The scattering length of the potential (2 + r)/(1 + r)⁵ in the s wave, bounded by its Born series

In the continuum in three dimensions, H = −∇² + g v(r) (ħ = 1, mass ½), with v(r) = (2 + r)/(1 + r)⁵. At zero energy and ℓ = 0 the radial function R approaches 1 − a/r. How tightly do N Born terms confine a at g = −5.2 and g = 80, and what changes with v multiplied by 1/(1 + r)²?

Bounds are rounded outwards (lower ones down, upper ones up), as is the limit on the eigenvalues x, but coefficients in formulas go to the nearest. Percentages, except shares of μ, come from the printed numbers.

Expand r R = Σ(−g)ⁿfₙ from the free solution f₀ = y − 1, where y = 1 + r. Later orders are bounded and solve −fₙ₊₁″ = v fₙ with fₙ₊₁(0) = 0. Then a = m₀g − m₁g² + m₂g³ − …, with mₙ = fₙ₊₁(∞).

v f₀ = 1/y³ − 1/y⁵
f₁ = 5/12 − 1/(2y) + 1/(12y³)
m₀ = 5/12 ≈ 0.4166667
v f₁ = 5/(12y⁴) − 1/(12y⁵) − 1/(2y⁶) + 1/(12y⁷) + 1/(12y⁸)
f₂ = 71/1680 − 5/(72y²) + 1/(144y³) + 1/(40y⁴) − 1/(360y⁵) − 1/(504y⁶)
m₁ = 71/1680 ≈ 0.04226190
v f₂ = 71/(1680y⁴) + 71/(1680y⁵) − 5/(72y⁶) − 1/(16y⁷) + 23/(720y⁸) + 1/(45y⁹) − 1/(210y¹⁰) − 1/(504y¹¹)
f₃ = 1103/181440 − 71/(10080y²) − 71/(20160y³) + 1/(288y⁴) + 1/(480y⁵) − 23/(30240y⁶) − 1/(2520y⁷) + 1/(15120y⁸) + 1/(45360y⁹)
m₂ = 1103/181440 ≈ 0.006079145
m₃ ≈ 0.0009167610, m₄ = 351037/2514758400, m₅ ≈ 0.00002130184, m₆ ≈ 3.252429×10⁻⁶

These are moments of a positive measure μ on the eigenvalues x of the Birman–Schwinger kernel K = √v (−∇²)⁻¹ √v, and a = ∫ g dμ/(1 + gx). Here Tr K = 1/4 = 0.25 and Tr K² = 127/5040 ≈ 0.025198, which exceeds each x², so 0 < x < 1/6.2. For g > −6.2, Jensen's inequality for dμ shows that (5g/12)/(1 + 71g/700) is below a for repulsion and above it for attraction. For x dμ it gives a ≤ 5g/12 − (71g²/1680)/(1 + 1103g/7668). For (1 − 6.2x)dμ, whose mean is (m₁ − 6.2m₂)/(m₀ − 6.2m₁) = 4147/140292, it gives a ≥ 0.189344g/(1 + 4147g/140292) + 0.227323g/(1 + 5g/31). With m₀m₂ − m₁² = 28459/38102400, m₀m₃ − m₁m₂ = 389399/3113510400 and m₁m₃ − m₂² ≈ 1.7881×10⁻⁶, the two-point Gauss rule sharpens the first formula to (5g/12 + 0.0275077g²)/(1 + 0.167447g + 0.00239396g²). Decimals are shown rounded, while these formulas, the Born sums and the bounds use unrounded ones. The tables use such rules for N moments, fixing nodes at the ends of the range as needed (Radau, Lobatto), and gaps are relative to a as found by direct integration.

At g = −5.2 the sector has no bound state, since 5.2 < 6.2:
N | Born sum | lower | upper | gap
1 | −2.167 | −13.44 | −2.16 | 152%
2 | −3.309 | −9.26 | −4.58 | 63%
3 | −4.164 | −8.50 | −6.70 | 24%
4 | −4.835 | −8.09 | −7.334 | 10%
5 | −5.365 | −7.64 | −7.4054 | 3.2%
6 | −5.786 | −7.432 | −7.40997 | 0.30%
7 | −6.121 | −7.41116 | −7.4101720 | 0.013%
Direct integration (uncertified) gives −7.4101788, so the four-term sum misses by 35% and the Gauss rule by 1.0%.

At g = 80 the series diverges, its radius being below m₀/m₁ ≈ 9.859:
N | Born sum | lower | upper | gap
1 | 33.33 | 2.39 | 33.4 | 379%
2 | −237.1 | 3.65 | 13.88 | 125%
3 | 2875 | 5.80 | 11.71 | 72%
4 | −34680 | 7.04 | 10.45 | 42%
5 | 422700 | 7.24 | 8.62 | 17%
6 | −5161000 | 8.05 | 8.55 | 6.1%
7 | 6.305×10⁷ | 8.07 | 8.212 | 1.7%
Direct integration (uncertified) gives 8.179, so the upper bound has 67% of the slack at N = 4.

With v multiplied by 1/(1 + r)²:
v f₀ = 1/y⁵ − 1/y⁷
f₁ = 1/20 − 1/(12y³) + 1/(30y⁵)
m₀ = 1/20 = 0.05
v f₁ = 1/(20y⁶) + 1/(20y⁷) − 1/(12y⁹) − 1/(12y¹⁰) + 1/(30y¹¹) + 1/(30y¹²)
f₂ = 73/33264 − 1/(400y⁴) − 1/(600y⁵) + 1/(672y⁷) + 1/(864y⁸) − 1/(2700y⁹) − 1/(3300y¹⁰)
m₁ = 73/33264 ≈ 0.002194565
v f₂ = 73/(33264y⁶) + 73/(33264y⁷) − 1/(400y¹⁰) − 1/(240y¹¹) − 1/(600y¹²) + 1/(672y¹³) + 1/(378y¹⁴) + 17/(21600y¹⁵) − 1/(1485y¹⁶) − 1/(3300y¹⁷)
f₃ = 24821/216216000 − 73/(665280y⁴) − 73/(997920y⁵) + 1/(28800y⁸) + 1/(21600y⁹) + 1/(66000y¹⁰) − 1/(88704y¹¹) − 1/(58968y¹²) − 17/(3931200y¹³) + 1/(311850y¹⁴) + 1/(792000y¹⁵)
m₂ = 24821/216216000 ≈ 0.0001147972
m₃ ≈ 6.160066×10⁻⁶
Now Tr K = 1/12 ≈ 0.083333 and Tr K² = 23/7425 ≈ 0.0030976, so 0 < x < 1/17.9. For g > −17.9, 0.0139788g/(1 + 0.0130345g) + 0.0360212g/(1 + 10g/179) ≤ a ≤ g/20 − (73g²/33264)/(1 + 24821g/474500). At g = −5.2 that is −0.34198 ≤ a ≤ −0.34151, around the integrated −0.3417422, a gap of 0.14% instead of 24%. The Gauss rule (g/20 + 0.000840536g²)/(1 + 0.0607020g + 0.000368345g²) gives a ≤ −0.3417379. Numerically, the largest x is 1/18.52 instead of 1/6.548, and its share of μ 78% instead of 62%.